Bounds on the magnetization curve of the spin-1/2 Heisenberg antiferromagnet on the bilayer honeycomb lattice, J = (1, 1/4)

Spins 1/2 sit on the infinite bilayer honeycomb lattice. Its 2D cell has four sites (A1 to A4), and A2(−1,0) is A2 shifted by (−1,0) cells. Each cell's eight bonds form two symmetry classes:
class 1, J₁ = 1: A1–A2, A1–A2(−1,0), A1–A2(0,−1), A3–A4, A3–A4(1,0), A3–A4(0,1) (in a layer, making separate nets)
class 2, J₂ = 1/4: A1–A4, A2–A3 (rungs, making dimers)
H = Σ J Sᵢ·Sⱼ − h Σ Sᶻᵢ counts each bond once, with ħ = 1. Bound the ground-state energy per site e at every h ≥ 0, and the field h* at which all spins become polarized.

Decimal bounds and ranges are rounded outwards (lower ends down, upper ends up). Gaps and the trial energy's size come from the rounded bounds.

Let c₁, c₂ be the mean of ⟨S·S⟩ over each class, and m that of ⟨Sᶻ⟩. Then e = (3/2)c₁ + (1/8)c₂ − hm. A piece with total spin T has Tᶻ ≤ T, so any rising line under its levels, plotted against T, is an operator inequality in Tᶻ. Averaged over the piece's symmetry copies, it holds for these means in any state. S₁, S₂, … are a piece's spins as listed, and a sum of spins shares its letter with its quantum number.

The bond A1–A2 has levels −3/4, 1/4 at T = 0, 1, so c₁ ≥ max[−3/4, 2m − 3/4].
The bond A1–A4 likewise gives c₂ ≥ max[−3/4, 2m − 3/4].
(a) On the three-arm star {A1, A2, A2(−1,0), A2(0,−1)}, K = S₂+S₃+S₄ and T = S₁+K give S₁·K = (1/2)T(T+1) − (1/2)K(K+1) − 3/8. Its lowest level for each T is −3/4, −5/4, 3/4 at T = 0, 1, 2, and Tᶻ averages to 4m. So
  3c₁ ≥ max[−5/4, 8m − 13/4].
(b) On the four-arm star {A1, A2, A4, A2(−1,0), A2(0,−1)}, K = S₂+S₃+S₄+S₅ and T = S₁+K give S₁·K = (1/2)T(T+1) − (1/2)K(K+1) − 3/8. Its lowest level for each T is −1, −3/2, 1 at T = 1/2, 3/2, 5/2, and Tᶻ averages to 5m. So
  3c₁ + c₂ ≥ max[−3/2, (25/2)m − 21/4].

Minimizing e under these, with c₁ ≤ 1/4, c₂ ≤ 1/4 and |m| ≤ 1/2, gives a broken line:
h | optimal c₁, c₂ | optimal m | e ≥
0 to 9/4 | −5/12, −1/4 | 1/6 | −21/32 − (1/6)h
9/4 to 13/4 | −3/8, −3/8 | 3/16 | −39/64 − (3/16)h
above 13/4 | 1/4, 1/4 | 1/2 | 13/32 − (1/2)h
As e is concave in h, and its slope is at least −1/2, only the corners need proof, each by a positive combination of the inequalities:
  h = 0: e = (9/8)c₁ + (1/8)(3c₁ + c₂) ≥ −15/32 − 3/16 = −21/32
  h = 9/4: e = (9/8)(c₁ − 2m) + (1/8)(3c₁ + c₂) ≥ −27/32 − 3/16 = −33/32
  h = 13/4: e = (3/2)(c₁ − 2m) + (1/8)(c₂ − 2m) ≥ −9/8 − 3/32 = −39/32

Trial states give upper bounds. In the cone state the spins have azimuth 0° at A1, 180° at A2, 0° at A3, 180° at A4 in every cell, and one polar angle θ. So e ≤ −(13/32) sin²θ + (13/32) cos²θ − (1/2)h cos θ, which is least at cos θ = (4/13)h, up to 1.
State 1 has A1 and A3 down and the rest up: c₁ = −1/4, c₂ = −1/4 and m = 0, so e ≤ −13/32.
State 2 has all spins up: c₁ = 1/4, c₂ = 1/4 and m = 1/2, so e ≤ 13/32 − (1/2)h.

The pieces are added one at a time below. Gaps are relative to 0.406, the size of the trial energy at h = 0. The last column is what the inequalities allow once e is at most the trial energy, before that is rounded.
h | e ≥ from bonds | with (a) | with (b) | e ≤ | gap | m over its saturated value
0 | −1.219 | −0.719 | −0.657 | −0.406 (state 1) | 62% | ≤ 0.50
0.5 | −1.219 | −0.761 | −0.740 | −0.425 (cone) | 78% | ≤ 0.58
1 | −1.219 | −0.844 | −0.823 | −0.483 (cone) | 84% | ≤ 0.66
1.5 | −1.219 | −0.928 | −0.907 | −0.579 (cone) | 81% | ≤ 0.74
2 | −1.219 | −1.011 | −0.990 | −0.713 (cone) | 68% | 0.05 to 0.81
2.5 | −1.219 | −1.094 | −1.079 | −0.887 (cone) | 47% | 0.18 to 0.89
3 | −1.219 | −1.178 | −1.172 | −1.098 (cone) | 18% | 0.29 to 0.97

Above h = 13/4 the lower bound equals the polarized state's energy, so h* ≤ 13/4 = 3.25. The cone is lower than that state up to h = 13/4. So h* = 13/4 exactly.